Dicke model of 20 + 4 qubits

Qubits with Pauli matrices X, Y, Z form groups of N = 20 and 4, and Σₛ sums over group s. They couple to an untruncated mode through q = a + a† and yₛ = ΣₛXᵢ/√Nₛ. In units of a's quantum,
H = a†a + 0.5Σ₁Zᵢ + 2Σ₂Zᵢ + 0.5qy₁ + 0.6qy₂.
Enclose the ground energy E over all spin sectors, and ⟨q²⟩.

Bounds are rounded outwards (lower ones down, upper ones up), and product states' energies are rounded up. Gaps come from the printed numbers.

With |A|² = A†A, a†a = |a − a†|²/4 + q²/4 − 1/2, so the commuting coordinates x = (q, y₁, y₂) have the potential xᵀKx/4, with K = [1, 1, 1.2; 1, 0, 0; 1.2, 0, 0]. The qubits' splittings are Δ = 1, 4. If each group were an oscillator (Holstein–Primakoff), the squared frequencies would be the eigenvalues of diag(1, 1, 4)(K + diag(0, 1, 4)), so z³ − 18z² + 26.24z + 5.76 = 0 and z ≈ −0.194, 1.82, 16.4. A negative root means that ⟨X⟩ = 0 is unstable at large N, so there is no estimate. A product state with ⟨X⟩ = 0.712, 0.562, and each mode in its best Gaussian state, gives E ≤ −18.775. Ritz's method on 2480 permutation-symmetric states about ⟨X⟩ = 0 gives E ≤ −18.899, a gain of C ≈ 0.124.

From below, subtract |A|²/4 for one operator A on each mode and each qubit, as if the ground state were a Gaussian in x.
For a: A = (a − a†) + 0.71q + 0.87y₁ + 0.31y₂. Its commutator leaves (0.71 − 1)/2 = −0.145.
For a qubit of group 1: A = −icY + 1.2(X − y₁/√20) + (0.53q + 0.81y₁ − 0.04y₂)/√20. Its own X has the weight 1.2 + (0.81 − 1.2)/20 = 1.1805, so c = 1/1.1805 ≈ 0.84710 makes the commutator supply 0.5Z. In the sum over the group, Σ(X − y/√N)² = N − y² and its cross terms cancel, so the group costs 20(c² + 1.2²)/4 ≤ 10.788.
For a qubit of group 2: A = −icY + 2.21(X − y₂/√4) + (0.46q − 0.11y₁ + 2.18y₂)/√4. Its own X has the weight 2.21 + (2.18 − 2.21)/4 = 2.2025, so c = 4/2.2025 ≈ 1.8161, and the cost is 4(c² + 2.21²)/4 ≤ 8.183.
Let W's rows be the linear forms in x that end each A. What is left of K is
K + diag(0, 1.2², 2.21²) − WᵀW = [0.0034, 0.0036, −0.0017; 0.0036, 0.0149, 0.0025; −0.0017, 0.0025, 0.034].
That is positive semidefinite, with the nonzero pivots 0.0034, 0.011, 0.031, so E ≥ −0.145 − 10.788 − 8.183 = −19.116.

With more digits, and with parts of W left out:
restriction | lower bound | gap/C | time
no x in the mode's A (adiabatic) | −19.276 | 3.0 | 10 ms
W diagonal | −21.051 | 17 | 10 ms
no q in the qubits' A | −19.404 | 4.1 | 10 ms
no y in the mode's A | −19.264 | 2.9 | 10 ms
no restriction | −19.060 | 1.3 | 10 ms

Re-optimized squares give H + 0.05q² ≥ −18.39 and H − 0.05q² ≥ −20.675. Subtracting E ≤ −18.899 and dividing shows 10.18 ≤ ⟨q²⟩ ≤ 35.52 in the ground state, where a's vacuum has 1.

With one thing changed, and C taken afresh in each row:
change | product state's ⟨X⟩ | its energy | oscillator estimate | E | gap/C
mode–qubit couplings × 0.25 | 0, 0 | −18.0000000 | −18.0126383 | [−18.0126319, −18.0126278] | 3.2e-4
× 0.5 | 0, 0 | −18.000000 | −18.055360 | [−18.055199, −18.055106] | 0.0017
× 0.75 | 0, 0 | −18.0000 | −18.1576 | [−18.1551, −18.1534] | 0.011
× 1.5 | 0.956, 0.909 | −29.719 | unstable | [−29.905, −29.745] | 6.2
× 2 | 0.987, 0.971 | −49.0067 | unstable | [−49.1317, −49.0156] | 13
each N × 4 | 0.712, 0.562 | −75.103 | unstable | [−75.389, −75.219] | 1.5
each N × 20 | 0.712, 0.562 | −375.516 | unstable | [−375.802, −375.631] | 1.5